Extended Bose–Hubbard model on the breathing kagome lattice at filling 1/2

Each site of the infinite breathing kagome lattice (up and down triangles share corners) holds any number of bosons, n = b†b. A site has 2 up bonds and 2 down bonds.
H = −Σ_up K_ij − 2 Σ_down K_ij + 2 Σ_up n_i n_j + 4 Σ_down n_i n_j + Σ u_i, with K_ij = b_i†b_j + h.c. and u = 15n(n − 1).
Bound e, the lowest energy per site at mean density ⟨n⟩ = 1/2.

Bounds and percentage ranges are rounded outwards (lower ends down, upper ends up). Gaps and other percentages come from the printed numbers.

Anderson's bound writes H as a sum of overlapping cluster Hamiltonians h, each at least its lowest level. Single bonds need no chemical potential here. Each h conserves N = Σ n, so small N can be diagonalized (levels at or near the minimum are rounded down, to certified floors). For the tail of large N, h is bounded by a sum of one-site floors, since ±K_ij ≤ n_i + n_j, and n_i n_j ≥ 0.
An up bond has h = −K₁₂ + 2n₁n₂ + (1/6)(u₁ + u₂). On |1, 1⟩, |2, 0⟩ (symmetrized) it is [2, −2; −2, 5]. For N = 0…2 the lowest levels are 0, −1.0001, 1. For whole n the floor is 2.5n² − 3.5n ≥ 3n − 4 on each end, so h ≥ 3N − 8, which is at least 1 from N = 3 on.
A down bond has 2 times the h of an up bond.
So e ≥ −1.0001 − 2.0002 ≥ −3.001.

For the star of bonds around a site, let h be 0.58u − 2.09n at the centre, plus the mean of 0.14u − 0.78n − K + 2n n_centre over its 2 up neighbours, plus the mean of 0.28u − 1.36n − 2K + 4n n_centre over its 2 down neighbours. For N = 0…5 the lowest levels are 0, −3.101, −3.2686, −3.267, −3.134, −1.698, and none is below 0.258 from there to N = 8. For whole n the floor is 8.7n² − 13.79n ≥ 3n − 8.09 on the centre, 1.05n² − 1.94n ≥ 3n − 5.68 on each of 2 tips and 2.1n² − 3.78n ≥ 3n − 5.16 on each of 2 tips, so h ≥ 3N − 29.77, which is at least −2.77 from N = 9 on. The stars add up to H with u replaced by u − 4.23n, so e ≥ 2.115 − 3.2686 ≥ −1.154.

Trial states bound e from above. The best Gutzwiller product of one-site states that was found has probabilities P(0), P(1), … ≈ 0.510, 0.480, 0.010, <0.001, … with |⟨b⟩| = 0.59. From its unrounded amplitudes, on-site energy 0.303, neighbours' interaction 1.5 and hopping −2.115 give e ≤ −0.312. Products of clusters of 2 sites, holding 1/6 of the up bonds and 1/3 of the down bonds, give −0.459. Those of 3 sites, holding all the down bonds, give −0.733.

In the table, a cluster's bonds first have equal weights within a class, each with its share of its ends. Then each u, n, K_ij and n_i n_j gets its own weight. The chemical potential is optimized for every entry. Sectors up to the listed N are certified one by one, on symmetric states, which hold the lowest level by Perron–Frobenius. A double star is a bond and every bond that touches it. A star's rim is the bonds among its tips. 'With all neighbours' adds every adjacent site, and all bonds among them. An asterisk means that the tail's floor is reached, so a higher N could do better. Gaps from the reweighted bounds to −0.733 are relative to T = 2.19, the size of the hopping energy in the cluster product.
clusters | sites | N ≤ | states in the largest sector | e ≥ (equal) | e ≥ (reweighted) | gap | seconds
bonds | 2, 2 | 24 | 13 | −3.001 | −3.001 | 104% | 0.2
triangles | 3, 3 | 5 | 5 | −1.373 | −1.373 | 29% | 0.07
stars | 5 | 8 | 175 | −1.168 | −1.153 | 19% | 0.2
stars with their rims | 5 | 8 | 175 | −1.198 | −1.100 | 17% | 0.3
double stars | 7, 7 | 15 | 9176 | −1.111 | −1.022 | 13% | 10
bonds with all neighbours | 7, 7 | 15 | 9176 | −1.136 | −1.007 | 13% | 9
triangles with all neighbours | 9, 9 | 16 | 26598 | −1.111 | −0.957* | 10% | 18

For the triangles with all neighbours, leaving the weights of n, of u or of the bonds unoptimized gives −0.973, −1.007 or −1.106. With all weights free, also making equivalent sites agree on every P(n) up to n = 4 adds nothing visible. Thus −0.957 ≤ e ≤ −0.733, and the Gutzwiller bound is too high by 19% to 30% of T.

With the hopping scaled by s, using reweighted stars with their rims:
s | e ≥ | Gutzwiller e ≤ | its largest |⟨b⟩|
1/4 | 0.572 | 0.952 | 0.51
1/2 | 0.058 | 0.673 | 0.55
3/4 | −0.504 | 0.199 | 0.57
5/4 | −1.721 | −0.857 | 0.61
3/2 | −2.363 | −1.431 | 0.63
2 | −3.691 | −2.650 | 0.65
As e is concave in s, the true hopping energy at s = 1 is at least (−3.691 + 0.733)/1 = −2.958 and at most (−0.733 − 0.572)/0.75 = −1.74.